Weighted clusters for the spin-1/2 Heisenberg model on the Shastry–Sutherland lattice, J = (1, −0.2)

Spins 1/2 sit on the infinite Shastry–Sutherland lattice (a square lattice with orthogonal diagonal dimers, equivalent to the tiling 3².4.3.4). Its 2D cell has four sites (A1 to A4), and A2(−1,0) is A2 shifted by (−1,0) cells. Each cell's ten bonds form two symmetry classes:
class 1, J₁ = 1: A1–A2, A1–A2(−1,0), A1–A3, A1–A3(0,1), A2–A4, A2–A4(0,1), A3–A4, A3–A4(−1,0) (making a connected net)
class 2, J₂ = −0.2: A1–A4(−1,1), A2–A3 (making dimers)
H = Σ J Sᵢ·Sⱼ counts each bond once, with ħ = 1. Bound the ground-state energy per site, e.

Bounds are rounded outwards (lower ones down, upper ones up), and a tiny safety margin can shift even round values. Unless stated otherwise, gaps and percentages come from the printed numbers.

Let c₁, c₂ be the means of ⟨S·S⟩ over each class. Then e = 2c₁ − 0.1 c₂. Adding angular momenta shows −c₂ ≥ −1/4 on a bond and 4c₁ ≥ −3/2 on a four-arm star (A1, A2, A3, A2(−1,0), A3(0,1)). Multiplying by 0.1 and 0.5 and summing gives e ≥ −0.7750.

Any state bounds e from above. These repeat a unit along the given cell vectors, perhaps with commuting or disjoint gates on top, so that interval arithmetic can evaluate them on the infinite lattice.
optimized unit | repeated by | e ≤
four unentangled spins | (1,0) (0,1) | −0.525 + 10⁻⁶
four spins with 10 commuting gates exp(−iθSᶻSᶻ), one a bond, in local axes | (1,0) (0,1) | −0.6611
one 16-site cluster | (2,0) (0,2) | −0.6450
one 16-site cluster joined by three 4-site gates | (2,0) (0,2) | −0.6823

For Anderson's cluster bound, spread one cell's total couplings, 8 for c₁ and −0.4 for c₂, over the matching terms in a cluster, to make an operator W. Averaged over its symmetry copies, ⟨W⟩ = 4e in the ground state, so e ≥ λ/4 for its lowest eigenvalue λ. The weights can be tuned, and other terms added with weights that cancel over equivalent places, since neither changes that average. These are six of 50 clusters tried with tuned weights, each the best trade-off of bound and simplicity in its size range, except III, picked as a weaker contrast:
I, A1 with four of its five neighbours: A1, A2, A3, A2(−1,0), A3(0,1)
II, a class-2 bond with its six neighbours: A1, A4(−1,1), A2(−1,0), A3(0,1), A2, A3, A2(−1,1), A3(−1,1)
III, a class-2 bond with four of its six neighbours and two further sites: A1, A4(−1,1), A2, A3, A2(−1,1), A3(−1,1), A4, A1(−1,1)
IV, A1 with its five neighbours and five further sites: A1, A4(−1,1), A2, A3, A4, A2(−1,0), A3(0,1), A4(−1,0), A4(0,1), A1(1,0), A1(0,−1)
V, A1 with its five neighbours and seven further sites: A1, A4(−1,1), A2, A3, A4, A2(−1,0), A3(0,1), A4(−1,0), A4(0,1), A1(1,0), A1(0,−1), A1(−1,0), A1(0,1)
VI, a triangle with its eight neighbours and three further sites: A1, A2, A3, A4, A4(−1,1), A1(1,−1), A2(−1,0), A3(0,1), A4(−1,0), A4(0,1), A1(1,0), A1(0,−1), A1(−1,0), A1(0,1)

The table has certified lower bounds on e, with the number of free weights in brackets. The gap is from a row's best bound to the best trial state's energy, relative to that energy's magnitude, 0.6823.
cluster | sites | bonds by class | equal weights | tuned weights | added pair terms | added four-site terms | gap | seconds
I | 5 | 4+1 | −0.7751 | −0.7751 (1) | none free | none free | 14% | <0.1
II | 8 | 8+3 | −0.7618 | −0.7466 (2) | none free | none free | 9.4% | 0.2
III | 8 | 8+3 | −1.0170 | −0.8971 (2) | none free | none free | 31% | 0.2
IV | 11 | 14+4 | −0.7704 | −0.7367 (8) | −0.7296 (19) | −0.7286 (156) | 6.8% | 24
V | 13 | 16+4 | −0.7444 | −0.7267 (9) | −0.7175 (28) | not run | 5.2% | 3
VI | 14 | 16+5 | −0.7441 | −0.7261 (10) | −0.7136 (33) | not run | 4.6% | 4
On VI, tuned weights close 29% of the gap from −0.7441 and added pair terms 20%. The 5 sites of I beat the 8 of III by 0.122.

Number the sites of V from 1 to 13. Each row's terms share its weight evenly.
for | terms | equal weight | mean in a ground state of that W | tuned weight
c₁ | 1–3, 1–4 | 1 | −0.309 | 2.152
c₁ | 1–6, 1–7 | 1 | −0.312 | 1.727
c₁ | 2–6, 2–7 | 1 | −0.363 | 0.405
c₁ | 3–5, 4–5 | 1 | −0.366 | 0.833
c₁ | 3–9, 4–8 | 1 | −0.362 | 0.939
c₁ | 3–10, 4–11 | 1 | −0.406 | 1.012
c₁ | 6–8, 7–9 | 1 | −0.357 | 0.419
c₁ | 6–12, 7–13 | 1 | −0.413 | 0.513
c₂ | 1–2 | −0.1 | 0.231 | −0.418
c₂ | 3–4 | −0.1 | 0.186 | −0.568
c₂ | 8–11, 9–10 | −0.2 | 0.235 | 0.586
Equal weights let c₁ be −0.413 on 6–12 but −0.309 on the equivalent 1–3. Tuning gives these two terms the weights 0.26 and 1.1, and both means become −0.352 in a mixture of the tuned W's lowest states. For total Sᶻ = 1/2, 3/2, 5/2, 7/2, 9/2, W's lowest levels are −2.9066, −2.9066, −2.9066, −2.3615, −1.6195, and no other sector goes below the least of them. With these rounded weights, interval Cholesky factorization proves W ≥ −2.9067, so e ≥ −0.7267.

That optimum still tells apart operators that the lattice makes equivalent. Added terms equalize the sets (a), (b) and (c) in turn, each the best of up to four tried, using nine of the 19 further free weights.
set | added terms | mean just before its turn | weight
(a) | S·S on 1–10, 1–11 | 0.192 | −0.248
(a) | S·S on 1–12, 1–13 | 0.188 | −0.454
(a) | S·S on 2–8, 2–9 | 0.233 | 0.257
(a) | S·S on 3–6, 4–7 | 0.202 | 0.179
(a) | S·S on 5–8, 5–9 | 0.233 | 0.266
(b) | S·S on 1–8, 1–9 | 0.214 | −0.231
(b) | S·S on 2–12, 2–13 | 0.233 | 0.334
(b) | S·S on 3–7, 4–6 | 0.216 | −0.446
(b) | S·S on 5–10, 5–11 | 0.238 | 0.343
(c) | S·S on 1–5 | 0.218 | −0.1
(c) | S·S on 6–7 | 0.218 | −0.219
(c) | S·S on 8–12, 9–13 | 0.236 | 0.319
The eleven earlier weights are now 2.021, 1.827, 0.564, 0.718, 0.751, 0.857, 0.587, 0.675, −0.279, −0.451, 0.33. With this rounding, W ≥ −2.8727, so e ≥ −0.7182, a gain of 0.0085. With unrounded weights, the three steps bring 60%, 28% and 12% of the gain. The table's −0.7175 comes from a separate certificate, with all 28 free weights tuned to seven decimals.

The best lower bound is the table's entry for VI with added pair terms, whose certificate isn't printed. So −0.7136 ≤ e ≤ −0.6823, which is 0.1573 to 0.1886 below the unentangled state's −0.525. Quantum Monte Carlo on 1024 sites at temperature 1/40 gives an uncertified −0.6903 ± 0.0001, 74% of the way from the lower bound to the upper.
uncertified mean | optimum of cluster VI | best trial state | difference × coefficient in e
c₁ | −0.3460 | −0.3309 | 0.0302
c₂ | 0.2163 | 0.2053 | 0.0011
The last column adds up to 0.0313, which is cluster VI's gap.

Retuning cluster V, without added terms, at other values of J₂ gives these bounds, beside its uncertified means:
J₂ | e ≥ | c₁ | c₂
−0.8 | −0.7941 | −0.35 | 0.23
−0.6 | −0.7714 | −0.35 | 0.23
−0.4 | −0.7489 | −0.35 | 0.22
0 | −0.7049 | −0.35 | 0.22
0.2 | −0.6836 | −0.35 | 0.21
0.6 | −0.6435 | −0.35 | 0.19
Used as a trial state at another J₂, the original ground state has energy e + (0.5 c₂)(J₂ + 0.2), which can't be below that row's bound. Since e ≤ −0.6823, J₂ = 0.6 gives c₂ ≥ (−0.6435 + 0.6823)/0.4 ≥ 0.097.